Three bosons in a lattice of five wells, in one dimension

Three bosons (ħ = m = 1) move in the continuum between hard walls at x = ±10, in the potential v(x) = −0.5 cos(πx/2). They have the softened dipolar repulsion w(r) = 1/(r² + 1)^(3/2). E is the lowest level, and E′ the second level.

Bounds, including those on one-particle levels and Onsager's cost, are rounded outwards (lower ones down, upper ones up). Gaps come from the printed numbers.

The lowest one-particle levels are:
orbital | free wavenumber | energy to first order in v | certified at least
1 | (1/20)π | 0.012 + 0 | −0.086
2 | (1/10)π | 0.049 + 0 | −0.060
3 | (3/20)π | 0.111 + 0 | −0.022
4 | (1/5)π | 0.197 + 0 | 0.017
5 | (1/4)π | 0.308 − 0.250 | 0.035
Dropping w gives E ≥ −3 × 0.086 = −0.258.

Onsager: w is positive definite, so the three particles with countercharges 0.2, 0.2 and 0.2 at −6.25, 0 and 6.25 have energy ≥ 0, self-terms included. In place of their repulsion, v gains 0.2w(|x + 6.25|) + 0.2w(|x|) + 0.2w(|x − 6.25|), at a cost of ½(3 + 0.2² + 0.2² + 0.2²)w(0) + 0.08w(6.25) + 0.04w(12.5) ≤ 1.561. The new levels give E ≥ −3 × 0.035 − 1.561 = −1.666, worse than dropping w.

A preliminary trial state gives E ≤ −0.14. Bazley's inequality w ≥ P[P(w + c)⁻¹P]⁻¹P − c holds for any projection P and shift c > 0. If P keeps the orbital products with energy under the cutoff −0.14 + 3c, all others stay at or above −0.14, and a finite matrix gives the bound. Projected singly, the pairs in the orbitals (1,1,1), even or odd under exchange, would trade means for harmonic means:
pair | number | ⟨w⟩ | 1/⟨1/(w + 0.2)⟩ − 0.2
(1,1) even | 3 | 0.161 | 0.063
First order is about −0.258 + 3 × 0.161 ≈ 0.225. The cutoff 0.46 keeps 38 states and gives −0.151. The best trial state's main configurations in the first eight orbitals have these uncertified weights.
orbitals | energy | in that matrix's lowest state | in the best trial state
(1,1,1) | −3 × 0.086 = −0.258 | 0.3299 | 0.2979
(1,2,2) | −0.086 − 2 × 0.060 = −0.206 | 0.2129 | 0.2092
(1,1,3) | −2 × 0.086 − 0.022 = −0.194 | 0.2002 | 0.2010
(2,2,5) | −2 × 0.060 + 0.035 = −0.085 | 0.0621 | 0.0681
(3,3,3) | −3 × 0.022 = −0.066 | 0.0454 | 0.0525
(1,1,5) | −2 × 0.086 + 0.035 = −0.137 | 0.0394 | 0.0448
(2,3,4) | −0.060 − 0.022 + 0.017 = −0.065 | 0.0215 | 0.0268
all others | – | 0.0886 | 0.0997

Rayleigh–Ritz gives upper bounds, and gaps are relative to w's effect, 0.112.
c | cutoff | states | lower | upper | gap | time
0.2 | 0.46 | 38 | −0.1504 | −0.1439 | 5.8% | 40 ms
0.5 | 1.36 | 126 | −0.1473 | −0.1460 | 1.2% | 50 ms
1 | 2.86 | 341 | −0.14654 | −0.14631 | 0.21% | 90 ms
2 | 5.86 | 947 | −0.146402 | −0.146371 | 0.028% | 0.51 s
So −0.146402 ≤ E ≤ −0.146371. The trial state has ⟨Σw⟩ ≈ 0.0355 and largest natural occupations 1.820, 0.677, 0.360, 0.073.

The same method encloses the other states.
state | bound without w | main orbitals and weight | lower | upper | minus E
second level | −0.232 | (1,1,4), 33% | −0.105186 | −0.105156 | [0.041185, 0.041246]
third level | −0.206 | (2,2,3), 28% | −0.079224 | −0.079196 | [0.067147, 0.067206]

Other repulsions give:
w | E | E′ − E
0.1/(r² + 1)^(3/2) | [−0.22221, −0.22215] | [0.03424, 0.03437]
0.25/(r² + 1)^(3/2) | [−0.19409, −0.19397] | [0.03884, 0.03909]
0.5/(r² + 1)^(3/2) | [−0.17036, −0.17023] | [0.03983, 0.04009]
1.5/(r² + 1)^(3/2) | [−0.13140, −0.13136] | [0.04355, 0.04364]